Density-matrix bounds for H₃NNH⁺ as the N1–N2 bond stretches, (7e, 6o)

The model geometry is Cs, with these bond lengths in Å: N1–N2 1.43; N1–H1 1.03; N2–H2, N2–H3 1.03; N2–H4 1.03. Angles: H4–N2–N1 108°, H2–N2–N1 113°, H1–N1–N2 106°. Dihedrals: H2–N2–N1–H1 61°, H4–N2–N1–H1 180°. From there N1–N2 is set to r = 1.2, 1.43, 1.7, 2.1, 2.4, 2.9 and 3.6 Å, the pieces moving rigidly. At each point H is the Coulomb Hamiltonian of 7 electrons in the 6 natural orbitals of a ²A″ CASSCF/cc-pVDZ solution, with 5 inner orbitals (4 a′, 1 a″) kept full. This finite model is defined by its integrals in double precision, and its lower bounds say nothing about the continuum.

Orbitals at 1.43 Å (Cs labels; main atomic weights):
1 (a′): on N1; N1 2s 73%, N1 2p 22%
2 (a′): σ(N1–H1); N1 2p 56%, H1 1s 32%
3 (a′): σ(N1–N2); N2 2p 44%, N1 2p 43%
4 (a″): N1 2p
5 (a′): σ*(N1–N2); N1 2p 48%, N2 2p 31%
6 (a′): σ*(N1–H1); H1 1s 58%, N1 2p 27%

E(r) is H's lowest doublet eigenvalue, in millihartree (mEh) from −110.902 hartree. The correlation energy will mean its depth below Φ, the high-spin determinant of these orbitals with most weight in that state. How do the lower bounds hold up along this path, and what do they prove about its shape?

Energy bounds are rounded outwards (lower ones down, upper ones up). The gaps and percentages that follow come from the printed numbers.

⟨H⟩ is linear in the one- and two-electron density matrices (the moments), so its minimum under conditions that every state obeys is a lower bound, here certified in interval arithmetic. The minimizing moments are called the optimum. With annihilators a, occupations n = a†a and their total N, ⟨B†B⟩ ≥ 0 for any linear combination B of monomials aa (D), a†a† (Q) or a†a (G). For aaa (T1) or a†aa (T2), the three-electron terms cancel in ⟨B†B + BB†⟩ ≥ 0. With S_z = S = 1/2, the sum rules are ⟨X(N↑ − 4)⟩ = ⟨X(N↓ − 3)⟩ = ⟨XS₊⟩ = 0 for X = 1 or a†a.

Full CI gives the trial state Ψ (²A″), which is numerically exact, so the gaps below are the lower bounds' own slack.
r | natural occupations | weight of Φ | correlation energy | E ≤
1.2 Å | 2.00 1.99 1.98 1.00 0.02 0.01 | 0.98 | 42.7 | 8.287
1.43 Å | 2.00 1.98 1.97 1.00 0.03 0.02 | 0.97 | 53.4 | −53.042
1.7 Å | 1.99 1.98 1.93 1.00 0.08 0.02 | 0.95 | 68.2 | −39.847
2.1 Å | 1.99 1.98 1.80 1.00 0.20 0.03 | 0.88 | 96.2 | 2.407
2.4 Å | 1.99 1.98 1.63 1.00 0.37 0.03 | 0.77 | 131 | 27.502
2.9 Å | 2.00 1.98 1.29 1.00 0.71 0.03 | 0.54 | 212 | 47.839
3.6 Å | 2.00 1.98 1.08 1.00 0.92 0.03 | 0.41 | 291 | 55.162
At 2.9 Å and 3.6 Å, Φ is a poor reference. It may lie well above the Hartree–Fock determinant, which would make the relative gaps there look smaller.

Lower bounds, with each gap as a share of the correlation energy:
r | DQ | DQG | DQG+T1 | DQG+T1+T2
1.2 Å | −50.2 (137%) | 5.38 (6.8%) | 7.482 (1.9%) | 8.272 (0.035%)
1.43 Å | −125.7 (136%) | −56.91 (7.2%) | −54.287 (2.3%) | −53.073 (0.058%)
1.7 Å | −118.5 (115%) | −44.64 (7.0%) | −41.598 (2.6%) | −39.896 (0.072%)
2.1 Å | −80.5 (86%) | −3.08 (5.7%) | 0.18 (2.3%) | 2.334 (0.076%)
2.4 Å | −61.0 (68%) | 21.80 (4.4%) | 25.21 (1.7%) | 27.424 (0.060%)
2.9 Å | −45.9 (44%) | 42.88 (2.3%) | 46.336 (0.71%) | 47.799 (0.019%)
3.6 Å | −39.0 (32%) | 51.50 (1.3%) | 54.463 (0.24%) | 55.149 (0.0045%)
mean seconds | 0.2 | 0.3 | 0.5 | 2.9

Next is the DQG optimum, uncertified. An eigenvalue is the least value of a condition's mean square over B with coefficients of norm 1 (– if above −10⁻⁵).
r | DQG gap | largest difference from Ψ's occupations | T1 eigenvalue | T2 eigenvalue | gap closed by T1
1.2 Å | 2.907 | 0.0021 | −0.0019 | −0.0027 | 72%
1.43 Å | 3.868 | 0.0034 | −0.0030 | −0.0045 | 68%
1.7 Å | 4.793 | 0.0052 | −0.0046 | −0.0058 | 63%
2.1 Å | 5.487 | 0.0065 | −0.0053 | −0.0069 | 59%
2.4 Å | 5.702 | 0.0062 | −0.0063 | −0.0085 | 60%
2.9 Å | 4.959 | 0.017 | −0.0070 | −0.0095 | 70%
3.6 Å | 3.662 | 0.025 | −0.0068 | −0.0095 | 81%

At 1.43 Å, Ψ has the leading weights |222100⟩ 0.970, |220120⟩ 0.012, |202102⟩ 0.0079 (digits are occupations of that point's natural orbitals, in order). The DQG optimum violates T1, for example on orbitals 1 [on N1], 3 [σ(N1–N2)], 5 [σ*(N1–N2)] and 6 [σ*(N1–H1)]. Take B₁ = a₃↓a₁↓a₁↑, B₂ = a₅↓a₅↑a₃↓ and B₃ = a₆↑a₅↓a₃↓ (braces are anticommutators).
rounded mean of | Ψ | DQG
{B₁†, B₁} = n₁↑n₁↓n₃↓ + (1−n₁↑)(1−n₁↓)(1−n₃↓) = 1 − n₁↑ − n₁↓ − n₃↓ + n₁↑n₁↓ + n₁↑n₃↓ + n₁↓n₃↓ | 0.9821 | 0.9821
{B₂†, B₂} = n₃↓n₅↑n₅↓ + (1−n₃↓)(1−n₅↑)(1−n₅↓) | 0.0021 | 0.0014
{B₃†, B₃} = n₃↓n₅↓n₆↑ + (1−n₃↓)(1−n₅↓)(1−n₆↑) | 0.0014 | 0.0004
{B₁†, B₂} = [n₃↓ + (1−n₃↓)]a†₁↑a†₁↓a₅↓a₅↑ = a†₁↑a†₁↓a₅↓a₅↑ | −0.0265 | −0.0333
{B₁†, B₃} = [n₃↓ + (1−n₃↓)]a†₁↑a†₁↓a₆↑a₅↓ = a†₁↑a†₁↓a₆↑a₅↓ | 0.0126 | 0.0196
{B₂†, B₃} = −[n₃↓n₅↓ − (1−n₃↓)(1−n₅↓)]a†₅↑a₆↑ = (1 − n₃↓ − n₅↓)a†₅↑a₆↑ | 0.0005 | 0.0008
For B = B₁ + 12B₂ − 13B₃, the last column gives ⟨B†B + BB†⟩ = 0.9821 + 144×0.0014 + 169×0.0004 − 24×0.0333 − 26×0.0196 − 312×0.0008 = −0.3071, against 0.4015 in Ψ. Alone, this 3×3 block gives E ≥ −56.86, closing 1.3% of the gap.

That optimum also violates T2, for example on orbitals 2 [σ(N1–H1)], 3 [σ(N1–N2)] and 6 [σ*(N1–H1)]. Take B₁ = a†₃↑a₆↑a₂↓ and B₂ = a†₃↑a₆↑a₃↓.
rounded mean of | Ψ | DQG
{B₁†, B₁} = n₂↓(1−n₃↑)n₆↑ + (1−n₂↓)n₃↑(1−n₆↑) = n₃↑ − n₂↓n₃↑ + n₂↓n₆↑ − n₃↑n₆↑ | 0.0014 | 0.0016
{B₂†, B₂} = (1−n₃↑)n₃↓n₆↑ + n₃↑(1−n₃↓)(1−n₆↑) | 0.0025 | 0.0005
{B₁†, B₂} = [(1−n₃↑)n₆↑ − n₃↑(1−n₆↑)]a†₂↓a₃↓ = −(n₃↑ − n₆↑)a†₂↓a₃↓ | −0.0010 | −0.0017
In the last column the cross term's size exceeds the Cauchy–Schwarz limit √(0.0016×0.0005) = 0.0009. For B = B₁ + B₂, ⟨B†B + BB†⟩ = 0.0016 + 0.0005 − 2×0.0017 = −0.0013, against 0.0019 in Ψ. Alone, this 2×2 block gains next to nothing.

At 2.4 Å, where the DQG gap is largest in mEh, Ψ has the leading weights |222100⟩ 0.770, |220120⟩ 0.145, |221110⟩ 0.066. The DQG optimum violates T1, for example on orbitals 2 [σ(N1–H1)], 3 [σ(N1–N2)], 5 [σ*(N1–N2)] and 6 [σ*(N1–H1)]. Take B₁ = a₆↓a₃↓a₂↑ and B₂ = a₆↓a₅↑a₂↓.
rounded mean of | Ψ | DQG
{B₁†, B₁} = n₂↑n₃↓n₆↓ + (1−n₂↑)(1−n₃↓)(1−n₆↓) = 1 − n₂↑ − n₃↓ − n₆↓ + n₂↑n₃↓ + n₂↑n₆↓ + n₃↓n₆↓ | 0.0021 | 0.0019
{B₂†, B₂} = n₂↓n₅↑n₆↓ + (1−n₂↓)(1−n₅↑)(1−n₆↓) | 0.0020 | 0.0011
{B₁†, B₂} = [n₆↓ + (1−n₆↓)]a†₂↑a†₃↓a₅↑a₂↓ = a†₂↑a†₃↓a₅↑a₂↓ | −0.0004 | −0.0047
In the last column the cross term's size exceeds the Cauchy–Schwarz limit √(0.0019×0.0011) = 0.0014. For B = B₁ + B₂, ⟨B†B + BB†⟩ = 0.0019 + 0.0011 − 2×0.0047 = −0.0064, against 0.0033 in Ψ. Alone, this 2×2 block gives E ≥ 21.88, closing 1.4% of the gap.

That optimum also violates T2, for example on orbitals 2 [σ(N1–H1)], 3 [σ(N1–N2)], 5 [σ*(N1–N2)] and 6 [σ*(N1–H1)]. Take B₁ = a†₅↑a₆↑a₂↑ and B₂ = a†₃↓a₆↑a₂↓.
rounded mean of | Ψ | DQG
{B₁†, B₁} = n₂↑(1−n₅↑)n₆↑ + (1−n₂↑)n₅↑(1−n₆↑) = n₅↑ − n₂↑n₅↑ + n₂↑n₆↑ − n₅↑n₆↑ | 0.0028 | 0.0018
{B₂†, B₂} = n₂↓(1−n₃↓)n₆↑ + (1−n₂↓)n₃↓(1−n₆↑) | 0.0020 | 0.0006
{B₁†, B₂} = −[n₆↑ + (1−n₆↑)]a†₂↑a†₃↓a₅↑a₂↓ = −a†₂↑a†₃↓a₅↑a₂↓ | 0.0004 | 0.0047
In the last column the cross term's size exceeds the Cauchy–Schwarz limit √(0.0018×0.0006) = 0.0010. For B = B₁ − B₂, ⟨B†B + BB†⟩ = 0.0018 + 0.0006 − 2×0.0047 = −0.0070, against 0.0040 in Ψ. Alone, this 2×2 block gives E ≥ 21.88, closing 1.4% of the gap.

At 3.6 Å, Ψ has the leading weights |222100⟩ 0.413, |220120⟩ 0.331, |221110⟩ 0.240. The DQG optimum violates T2, for example on orbitals 2 [σ(N1–H1)], 3 [σ(N1–N2)], 5 [σ*(N1–N2)] and 6 [σ*(N1–H1)]. Take B₁ = a†₅↑a₆↑a₂↑ and B₂ = a†₃↓a₆↑a₂↓.
rounded mean of | Ψ | DQG
{B₁†, B₁} = n₂↑(1−n₅↑)n₆↑ + (1−n₂↑)n₅↑(1−n₆↑) = n₅↑ − n₂↑n₅↑ + n₂↑n₆↑ − n₅↑n₆↑ | 0.0029 | 0.0019
{B₂†, B₂} = n₂↓(1−n₃↓)n₆↑ + (1−n₂↓)n₃↓(1−n₆↑) | 0.0014 | −0.0007
{B₁†, B₂} = −[n₆↑ + (1−n₆↑)]a†₂↑a†₃↓a₅↑a₂↓ = −a†₂↑a†₃↓a₅↑a₂↓ | −0.0001 | −0.0040
The last column's −0.0007 for B₂ is already impossible, and the cross term makes it worse. For B = B₁ + B₂, ⟨B†B + BB†⟩ = 0.0019 − 0.0007 − 2×0.0040 = −0.0068, against 0.0041 in Ψ. Alone, this 2×2 block, the better of two tried, gives E ≥ 51.60, closing 2.7% of the gap.

One point's lower bound and another's upper bound enclose E(3.6 Å) − E(1.43 Å), which the trial energies put at 108.204.
conditions | at least | at most | width over that
DQG | 51.50 − (−53.042) = 104.542 | 55.162 − (−56.91) = 112.072 | 7.0%
DQG+T1 | 54.463 − (−53.042) = 107.505 | 55.162 − (−54.287) = 109.449 | 1.8%
DQG+T1+T2 | 55.149 − (−53.042) = 108.191 | 55.162 − (−53.073) = 108.235 | 0.041%
DQG proves that 1.43 Å is the lowest of these points in this orbital space, whereas DQ cannot rule out 1.7 Å, 2.1 Å or 2.4 Å.